Temple's inequality for the spin-1/2 XXZ model on a graph of six sites and eight bonds

The bonds ⟨ij⟩ are 1–2, 1–3, 2–4, 3–5, 3–6, 4–5, 4–6, 5–6. H = Σ J [Δ SᵢᶻSⱼᶻ − SᵢˣSⱼˣ − SᵢʸSⱼʸ], in the sector whose total Sᶻ is N below its maximum. Enclose the lowest eigenvalue E₀ for
  (a) N = 3; J = 4 on 1–2, 1–3, 2–4, 5–6 and 8 elsewhere; Δ = 3
  (b) N = 3; J = 4; Δ = 1/2
  (c) N = 3; J = 4; Δ = 1

Bounds on energies and overlaps are rounded outwards (lower ones down, upper ones up). Percentages come from the rounded numbers as printed.

(a) No off-diagonal element is positive, so by Perron–Frobenius some ground state is nonnegative and has every symmetry. Up to the site permutations (5 6) and (1 2)(3 4), and flipping all spins, the amplitudes (with their weights) are ψ₁ on ↓↓↓↑↑↑ (4), ψ₂ on ↓↓↑↑↓↑ (4), ψ₃ on ↓↑↓↓↑↑ (4), ψ₄ on ↓↑↓↑↓↑ (4), ψ₅ on ↓↑↑↓↓↑ (4). The weight w counts the configurations that share an amplitude. H is symmetric for the squared norm Σ wψ², and ⟨H⟩ = Σ wψ(Hψ)/Σ wψ². On the amplitudes, H acts as
  (Hψ)₁ = 6ψ₁ − 8ψ₂ − 2ψ₃
  (Hψ)₂ = −8ψ₁ − 8ψ₂ − 4ψ₅
  (Hψ)₃ = −2ψ₁ − 26ψ₃ − 8ψ₄ − 8ψ₅
  (Hψ)₄ = −8ψ₃ − 2ψ₄ − 2ψ₅
  (Hψ)₅ = −4ψ₂ − 8ψ₃ − 2ψ₄ − 14ψ₅

Delete row and column 3. What is left maps (2, 4, 1, 5) to (−20, −68, −12, −88), so none of its levels is below the smallest entry-by-entry ratio of the second vector to the first (Barta). By interlacing, the second level of these equations is at least β = −88/5. Then ⟨(H − E₀)(H − β)⟩ ≥ 0 gives E₀ ≥ ⟨H⟩ − σ²/(β − ⟨H⟩), for a state of variance σ² with ⟨H⟩ < β (Temple), while E₀ ≤ ⟨H⟩.

ψ = (0, 0, 4, 1, 2) has Hψ = (−8, −8, −128, −38, −62), and
  ⟨ψ|ψ⟩ = 64 + 4 + 16 = 84
  ⟨ψ|Hψ⟩ = −2048 − 152 − 496 = −2696
  ⟨Hψ|Hψ⟩ = 256 + 256 + 65536 + 5776 + 15376 = 87200
So ⟨H⟩ = −2696/84 = −674/21 ≤ −32.0952 and σ² = 87200/84 − (2696/84)² ≈ 7.9909. In terms of the three sums, Temple's bound is (β⟨ψ|Hψ⟩ − ⟨Hψ|Hψ⟩)/(β⟨ψ|ψ⟩ − ⟨ψ|Hψ⟩), so E₀ ≥ [−(88/5)·(−2696) − 87200]/[−(88/5)·84 + 2696] ≥ −32.6466.

ψ = (1, 2, 16, 5, 8) has Hψ = (−42, −56, −522, −154, −258), and
  ⟨ψ|ψ⟩ = 4 + 16 + 1024 + 100 + 256 = 1400
  ⟨ψ|Hψ⟩ = −168 − 448 − 33408 − 3080 − 8256 = −45360
  ⟨Hψ|Hψ⟩ = 7056 + 12544 + 1089936 + 94864 + 266256 = 1470656
So ⟨H⟩ = −45360/1400 = −162/5 = −32.4 and σ² = 1470656/1400 − (45360/1400)² ≈ 0.7086. Then E₀ ≥ [−(88/5)·(−45360) − 1470656]/[−(88/5)·1400 + 45360] = −8404/259 ≥ −32.4479. This state's squared overlap with the ground state is at least (β − ⟨H⟩)/(β − E₀) (Eckart), and so by the lower bound at least 0.996.

Hence −32.4479 ≤ E₀ ≤ −32.4, a gap of 0.57% of the trial energy's depth below the best unsymmetrized configuration (at −24). Numerically (uncertified) E₀ ≈ −32.4204, so the lower bound has 57% of the slack.

(b) Now
  (Hψ)₁ = ψ₁ − 4ψ₂ − 2ψ₃
  (Hψ)₂ = −4ψ₁ − 3ψ₂ − 4ψ₅
  (Hψ)₃ = −2ψ₁ − 4ψ₃ − 4ψ₄ − 4ψ₅
  (Hψ)₄ = −4ψ₃ − 2ψ₄ − 2ψ₅
  (Hψ)₅ = −4ψ₂ − 4ψ₃ − 2ψ₄ − 4ψ₅

Delete row and column 5. What is left maps (2, 2, 3, 2) to (−12, −14, −24, −16), so β = −8.

ψ = (1, 2, 3, 2, 3) has Hψ = (−13, −22, −34, −22, −36), and
  ⟨ψ|ψ⟩ = 4 + 16 + 36 + 16 + 36 = 108
  ⟨ψ|Hψ⟩ = −52 − 176 − 408 − 176 − 432 = −1244
  ⟨Hψ|Hψ⟩ = 676 + 1936 + 4624 + 1936 + 5184 = 14356
So ⟨H⟩ = −1244/108 = −311/27 ≤ −11.5185 and σ² = 14356/108 − (1244/108)² ≈ 0.2497. Then E₀ ≥ [−8·(−1244) − 14356]/[−8·108 + 1244] = −1101/95 ≥ −11.5895.

ψ = (5, 9, 13, 8, 14) has Hψ = (−57, −103, −150, −96, −160), and
  ⟨ψ|ψ⟩ = 100 + 324 + 676 + 256 + 784 = 2140
  ⟨ψ|Hψ⟩ = −1140 − 3708 − 7800 − 3072 − 8960 = −24680
  ⟨Hψ|Hψ⟩ = 12996 + 42436 + 90000 + 36864 + 102400 = 284696
So ⟨H⟩ = −24680/2140 = −1234/107 ≤ −11.5327 and σ² = 284696/2140 − (24680/2140)² ≈ 0.0321. Then E₀ ≥ [−8·(−24680) − 284696]/[−8·2140 + 24680] ≥ −11.5418. This state's squared overlap with the ground state is at least 0.997.

Hence −11.5418 ≤ E₀ ≤ −11.5327, a gap of 0.095% of the trial energy's depth below the best unsymmetrized configuration (at −2). Numerically E₀ ≈ −11.53641, so the lower bound has 59% of the slack.

(c) Now
  (Hψ)₁ = 2ψ₁ − 4ψ₂ − 2ψ₃
  (Hψ)₂ = −4ψ₁ − 4ψ₂ − 4ψ₅
  (Hψ)₃ = −2ψ₁ − 6ψ₃ − 4ψ₄ − 4ψ₅
  (Hψ)₄ = −4ψ₃ − 2ψ₄ − 2ψ₅
  (Hψ)₅ = −4ψ₂ − 4ψ₃ − 2ψ₄ − 6ψ₅

Delete row and column 5. What is left maps (2, 2, 5, 3) to (−14, −16, −46, −26), so β = −46/5.

ψ = (1, 2, 4, 2, 4) has Hψ = (−14, −28, −50, −28, −52), and
  ⟨ψ|ψ⟩ = 4 + 16 + 64 + 16 + 64 = 164
  ⟨ψ|Hψ⟩ = −56 − 224 − 800 − 224 − 832 = −2136
  ⟨Hψ|Hψ⟩ = 784 + 3136 + 10000 + 3136 + 10816 = 27872
So ⟨H⟩ = −2136/164 = −534/41 ≤ −13.0243 and σ² = 27872/164 − (2136/164)² ≈ 0.3165. Then E₀ ≥ [−(46/5)·(−2136) − 27872]/[−(46/5)·164 + 2136] = −367/28 ≥ −13.1072.

ψ = (4, 8, 13, 7, 14) has Hψ = (−50, −104, −170, −94, −182), and
  ⟨ψ|ψ⟩ = 64 + 256 + 676 + 196 + 784 = 1976
  ⟨ψ|Hψ⟩ = −800 − 3328 − 8840 − 2632 − 10192 = −25792
  ⟨Hψ|Hψ⟩ = 10000 + 43264 + 115600 + 35344 + 132496 = 336704
So ⟨H⟩ = −25792/1976 = −248/19 ≤ −13.0526 and σ² = 336704/1976 − (25792/1976)² ≈ 0.0256. Then E₀ ≥ [−(46/5)·(−25792) − 336704]/[−(46/5)·1976 + 25792] ≥ −13.0593. This state's squared overlap with the ground state is at least 0.998.

Hence −13.0593 ≤ E₀ ≤ −13.0526, a gap of 0.074% of the trial energy's depth below the best unsymmetrized configuration (at −4). Numerically E₀ ≈ −13.05510, so the lower bound has 63% of the slack.